The best order of 7 unequal line charges in a quartic well

7 classical particles move on the x axis: 3 of kind A (charge q = 1, trap energy 0.25x⁴), 2 of kind B (charge q = 2, trap energy 0.5x⁴), 1 of kind C (charge q = 3, trap energy 0.75x⁴) and 1 of kind D (charge q = 9, trap energy 2.25x⁴). A pair at distance r adds −qq′ ln r. Find the order in the ground state, and enclose its energy E₀.

Bounds, including the cost of other orders, are rounded outwards (lower ones down, upper ones up), and the closest rival's energy down and its slack up. Percentages come from the printed bounds.

In a fixed order each pair energy is convex in x′ − x, so it lies above its tangent at trial positions, a constant force qq′/r. The particles then decouple. With G the net force on one from the others, minimizing qx⁴/4 − Gx gives E ≥ E_trial − Σ [qx⁴/4 − Gx + ¾(G⁴/q)^(1/3)] for that whole order. Take CBBAAAD at −2.1, −1.53, −0.99, −0.49, −0.09, 0.35, 1.6. For each later particle, a row gives the distance, the pair energy and the force on that particle.
C₁ | 0.57, 3.3727, 10.5263 | 1.11, −0.6262, 5.4054 | 1.61, −1.4287, 1.8634 | 2.01, −2.0944, 1.4925 | 2.45, −2.6883, 1.2245 | 3.7, −35.325, 7.2973
B₂ | 0.54, 2.4647, 7.4074 | 1.04, −0.0784, 1.9231 | 1.44, −0.7293, 1.3889 | 1.88, −1.2625, 1.0638 | 3.13, −20.5386, 5.7508
B₃ | 0.5, 1.3863, 4 | 0.9, 0.2107, 2.2222 | 1.34, −0.5853, 1.4925 | 2.59, −17.1298, 6.9498
A₄ | 0.4, 0.9163, 2.5 | 0.84, 0.1744, 1.1905 | 2.09, −6.6345, 4.3062
A₅ | 0.44, 0.821, 2.2727 | 1.69, −4.7226, 5.3254
A₆ | 1.25, −2.0083, 7.2
particle | G | qx³ | slack
C₁ | −27.8094 | −27.783 | 8.78×10⁻⁶
B₂ | −7.0077 | −7.1632 | 0.000864
B₃ | −1.8517 | −1.9406 | 0.000679
A₄ | −0.2102 | −0.1176 | 0.00515
A₅ | 0.0055 | −0.0007 | 0.00124
A₆ | 0.044 | 0.0429 | 1.71×10⁻⁶
D₇ | 36.8295 | 36.864 | 8.61×10⁻⁶
The rows' pair energies sum to −38.7899 − 20.1441 − 16.1181 − 5.5438 − 3.9016 − 2.0083, and the trap adds 32.5701. The minimum for CBBAAAD is therefore in [−53.9437, −53.9357].

trial for CBBAAAD | lower | upper | gap/(Σ_pairs qq′)
equal spacing 0.6 from −2.3, matched to the equilibrium | −82 | −46 | 28%
equilibrium rounded to 0.1 | −55.1 | −53.8 | 1.0%
equilibrium rounded to 0.01 | −53.9437 | −53.9357 | 0.0062%
equilibrium rounded to 0.001 | −53.936352 | −53.936309 | 3.3×10⁻⁵%
Here Σ_pairs qq′ = 130.

The closest rival, BCBAAAD, taken at −2.207, −1.639, −0.998, −0.5, −0.095, 0.347, 1.599, has the unbalanced forces −0.003, −0.014, 0.008, 0.009, −0.001, −0.007, −0.007, so it can't go below its energy less its slack, −53.8986 − 0.0002 = −53.8988. Certifying all 210 orders (up to reflection) at their equilibria, in interval arithmetic, took 0.4 s. The table has the lowest 14 and the highest two.
rank | order | spacings | E, at least
1 | CBBAAAD | 0.57, 0.54, 0.49, 0.40, 0.44, 1.25 | −53.936316
2 | BCBAAAD | 0.57, 0.64, 0.50, 0.40, 0.44, 1.25 | −53.8986
3 | CBABAAD | 0.57, 0.41, 0.46, 0.55, 0.45, 1.25 | −53.8407
4 | ACBBAAD | 0.47, 0.60, 0.60, 0.56, 0.45, 1.26 | −53.816
5 | BCABAAD | 0.57, 0.51, 0.47, 0.55, 0.45, 1.26 | −53.813
6 | CABBAAD | 0.46, 0.39, 0.59, 0.56, 0.45, 1.26 | −53.777
7 | CBAABAD | 0.57, 0.41, 0.33, 0.51, 0.61, 1.27 | −53.731
8 | ACBABAD | 0.47, 0.60, 0.46, 0.52, 0.62, 1.27 | −53.719
9 | BCAABAD | 0.57, 0.50, 0.33, 0.52, 0.62, 1.27 | −53.707
10 | BBCAAAD | 0.47, 0.61, 0.61, 0.41, 0.45, 1.26 | −53.685
11 | CABABAD | 0.46, 0.39, 0.45, 0.52, 0.62, 1.27 | −53.678
12 | ABCBAAD | 0.37, 0.58, 0.71, 0.56, 0.45, 1.26 | −53.655
13 | ACABBAD | 0.46, 0.47, 0.43, 0.67, 0.62, 1.27 | −53.631
14 | CBAAABD | 0.57, 0.41, 0.32, 0.36, 0.57, 1.46 | −53.628
209 | AACDBAB | 0.28, 0.47, 1.55, 1.43, 0.40, 0.38 | −42.29
210 | AAABDCB | 0.27, 0.27, 0.39, 1.43, 1.56, 0.60 | −42.25
The first equilibrium's energy is at most −53.936315. So −53.936316 ≤ E₀ ≤ −53.936315, and the ground state is CBBAAAD. Any inequivalent order costs at least 0.037 more, about 0.028% of Σ_pairs qq′.